A bound from hypervirial identities for a linear-plus-quadratic potential in two dimensions

(a) A particle in two dimensions has H = −∇² + V with V = 9r² − r (ħ²/2m = 1). E₀ is its lowest energy. Bound E₀ from below using only the relations between the moments of an eigenstate.
(b) E₀ is its lowest energy with angular momentum ℓ = 1. The rest is as in (a).
(c) E₀ is its lowest energy with angular momentum ℓ = 3. The rest is as in (a).

Bounds are rounded outwards (lower ones down, upper ones up). Gaps and percentages come from the rounded numbers as printed.

(a) The ground state has no node, so work among radial states. Here ∇²ψ = ψ″ + ψ′/r, with weight r.

In an eigenstate the commutator of H with rⁿ⁺¹ d/dr averages to zero. Eliminating ψ′² by the equation of motion leaves E⟨rⁿ⟩ = ⟨rⁿV + rⁿ⁺¹V′/(2n + 2)⟩ − (n³/(4(n + 1)))⟨rⁿ⁻²⟩. A combination of these reads E⟨w⟩ = ⟨wU⟩, and if its weight w(r) is positive then E ≥ inf U.

Here
  n = 0: E = ⟨18r² − 3r/2⟩
  n = 1: E⟨r⟩ = ⟨27r³/2 − 5r²/4 − 1/(8r)⟩
  n = 2: E⟨r²⟩ = ⟨12r⁴ − 7r³/6 − 2/3⟩
The weight w = r² − 2r + 3/2 = (r − 1)² + 1/2 gives wU = 12r⁴ − 169r³/6 + 59r²/2 − 9r/4 − 2/3 + 1/(4r), and
  r(2r² − 4r + 3)(U − 5/6) = 24r⁵ − 169r⁴/3 + 172r³/3 − 7r²/6 − 23r/6 + 1/2 = (r − 1/5)²[24r(r − 25/24)² + 25r/8 + 25/2] + 49r⁴/15 + 1081r³/150 ≥ 0
so E₀ ≥ 5/6 > 0.8333.

Add
  n = 3: E⟨r³⟩ = ⟨45r⁵/4 − 9r⁴/8 − 27r/16⟩
The weight w = r³ − 7r²/6 + 1/4 = (r − 3/4)²(r + 13/48) + (1/16)(r − 5/4)² gives wU = 45r⁵/4 − 121r⁴/8 + 49r³/36 + 9r²/2 − 33r/16 + 7/9, and
  (12r³ − 14r² + 3)(U − 19/8) = 135r⁵ − 363r⁴/2 − 73r³/6 + 349r²/4 − 99r/4 + 53/24 = (r − 1/6)²[(r − 5/6)²(135r + 161/2) + 8(r − 21/16)² + 85/96] + 23r/48 + 643/2592 ≥ 0
so E₀ ≥ 19/8 = 2.375.

Upper bound. The mean energy of any trial state is at least E₀. The state ψ = e^(−a²r²/2) has ⟨rⁿ⁺²⟩/⟨rⁿ⟩ = (n + 2)/(2a²) and ⟨r⟩ = √π/(2a), and kinetic energy a². So ⟨H⟩ = a² + 9/a² − √π/(2a), which has a minimum near a = 1.69, and a = 5/3 gives E₀ ≤ 25/9 + 81/25 − 3√π/10 < 5.4861.

So 2.3750 ≤ E₀ ≤ 5.4861, a gap of 56% of the zero-point energy (5.51). Numerically (uncertified) E₀ ≈ 5.48253. On the same scale the lower bounds 0.8333 and 2.3750 miss it by 84% and 56%, and the upper by 0.065%.

(b) Writing ψ = re^(iθ)f(r) makes f a radial function in 4 dimensions, with ∇²f = f″ + 3f′/r and weight r³.

Eliminating f′² by the equation of motion leaves E⟨rⁿ⟩ = ⟨rⁿV + rⁿ⁺¹V′/(2n + 2)⟩ − (n(n − 2)(n + 2)/(4(n + 1)))⟨rⁿ⁻²⟩.

Here
  n = 1: E⟨r⟩ = ⟨27r³/2 − 5r²/4 + 3/(8r)⟩
The weight w = r gives wU = 27r³/2 − 5r²/4 + 3/(8r), and
  r²(U − 23/6) = 27r⁴/2 − 5r³/4 − 23r²/6 + 3/8 = (r − 5/12)²(27r²/2 + 10r + 69/32) + 35r/576 + 1/1536 ≥ 0
so E₀ ≥ 23/6 > 3.833.

Add
  n = 2: E⟨r²⟩ = ⟨12r⁴ − 7r³/6⟩
  n = 3: E⟨r³⟩ = ⟨45r⁵/4 − 9r⁴/8 − 15r/16⟩
The weight w = r³ − 9r²/4 + 3r/2 = r(r − 9/8)² + 15r/64 gives wU = 45r⁵/4 − 225r⁴/8 + 183r³/8 − 15r²/8 − 15r/16 + 9/(16r), and
  r²(4r² − 9r + 6)(U − 177/40) = 45r⁶ − 225r⁵/2 + 369r⁴/5 + 1293r³/40 − 303r²/10 + 9/4 = (r − 1/2)²[(r − 6/5)²(45r² + 425r/12 + 25/4) + 61r³/12 + 3r²/4] + 33r⁴/4 ≥ 0
so E₀ ≥ 177/40 = 4.425.

Upper bound. The state f = e^(−a²r²/2) has ⟨rⁿ⁺²⟩/⟨rⁿ⟩ = (n + 4)/(2a²) and ⟨r⟩ = 3√π/(4a), and kinetic energy 2a². So ⟨H⟩ = 2a² + 18/a² − 3√π/(4a), which has a minimum near a = 1.70, and a = 5/3 gives E₀ ≤ 50/9 + 162/25 − 9√π/20 < 11.238.

So 4.425 ≤ E₀ ≤ 11.238, a gap of 60% of the height above the bottom of the well (11.3). Numerically (uncertified) E₀ ≈ 11.2261. On the same scale the lower bounds 3.833 and 4.425 miss it by 65% and 60%, and the upper by 0.11%.

(c) Writing ψ = r³e^(3iθ)f(r) makes f a radial function in 8 dimensions, with ∇²f = f″ + 7f′/r and weight r⁷.

Eliminating f′² by the equation of motion leaves E⟨rⁿ⟩ = ⟨rⁿV + rⁿ⁺¹V′/(2n + 2)⟩ − (n(n − 6)(n + 6)/(4(n + 1)))⟨rⁿ⁻²⟩.

Here
  n = 1: E⟨r⟩ = ⟨27r³/2 − 5r²/4 + 35/(8r)⟩
The weight w = r gives wU = 27r³/2 − 5r²/4 + 35/(8r), and
  r²(U − 115/8) = 27r⁴/2 − 5r³/4 − 115r²/8 + 35/8 = r(r − 3/4)²(27r/2 + 19) + (209/32)(r − 9/11)² + 1/352 ≥ 0
so E₀ ≥ 115/8 > 14.37.

Upper bound. The state f = e^(−a²r²/2) has ⟨rⁿ⁺²⟩/⟨rⁿ⟩ = (n + 8)/(2a²) and ⟨r⟩ = 35√π/(32a), and kinetic energy 4a². So ⟨H⟩ = 4a² + 36/a² − 35√π/(32a), which has a minimum near a = 1.71, and a = 5/3 gives E₀ ≤ 100/9 + 324/25 − 21√π/32 < 22.91.

So 14.37 ≤ E₀ ≤ 22.91, a gap of 37% of the height above the bottom of the well (22.9). Numerically (uncertified) E₀ ≈ 22.874. On the same scale the lower bound misses it by 37%, and the upper by 0.16%.